Energy bounds for the spin-1 transverse-field Ising chain with correlated random bonds

An infinite chain has spins Sₙ of length 1 (ħ = 1). A bond of type A adds −0.5 SˣₙSˣₙ₊₁ to H, and one of type B adds −SˣₙSˣₙ₊₁. Each site adds −Sᶻₙ. The letters form a Markov chain: A follows A with probability 1/2, and follows B with probability 3/4. Bound the ground-state energy per site, e.

Bounds are rounded outwards (lower ones down, upper ones up). Gaps come from the printed bounds.

A and B have frequencies 3/5 and 2/5. Share each term equally among the windows of three spins that hold it. H is the sum of the windows' operators, so e is at least the mean of their lowest levels.

bonds | frequency | operator | lowest level
AA | 3/10 | −0.25 Sˣ₁Sˣ₂ − 0.25 Sˣ₂Sˣ₃ − (1/3) Sᶻ₁ − (1/3) Sᶻ₂ − (1/3) Sᶻ₃ | −1.0547
AB | 3/10 | −0.25 Sˣ₁Sˣ₂ − 0.5 Sˣ₂Sˣ₃ − (1/3) Sᶻ₁ − (1/3) Sᶻ₂ − (1/3) Sᶻ₃ | −1.1552
BA | 3/10 | −0.5 Sˣ₁Sˣ₂ − 0.25 Sˣ₂Sˣ₃ − (1/3) Sᶻ₁ − (1/3) Sᶻ₂ − (1/3) Sᶻ₃ | −1.1552
BB | 1/10 | −0.5 Sˣ₁Sˣ₂ − 0.5 Sˣ₂Sˣ₃ − (1/3) Sᶻ₁ − (1/3) Sᶻ₂ − (1/3) Sᶻ₃ | −1.2896

So e ≥ −1.1385.

From above, cut the chain into blocks in symmetrized ground states, so that cut bonds average to zero. For example, open blocks have ground energies −2.032 for A, −2.136 for B, −4.103 for AAA, −4.218 for AAB, −4.227 for ABA, −4.375 for ABB, −4.338 for BAB and −4.538 for BBB. Cuts chosen from left to right, each after seeing the bonds of the longest allowed block and the next bond, give e ≤ −1.047 for blocks of up to 2 spins, −1.073 for 4, −1.081 for 6 and −1.084 for 8.

In the optimized lower bounds below, each window may pass to the next any operator on their common spins, which can beat the shares printed above. A gap is the distance to −1.084, as a fraction of |e| ≈ 1.084.

spins | words | equal shares | gap | optimized | gap | time
3 | 4 | −1.1385 | 5.0% | −1.118 | 3.1% | 0.2 s
4 | 8 | −1.128 | 4.1% | −1.106 | 2.0% | 1 s

Hence −1.106 ≤ e ≤ −1.084. The lower bound comes from the optimized windows of four spins in this table, by a separate certificate that is not printed. As an uncertified estimate, a matrix-product state on a typical sample of 1500 bonds has −1.095 per site.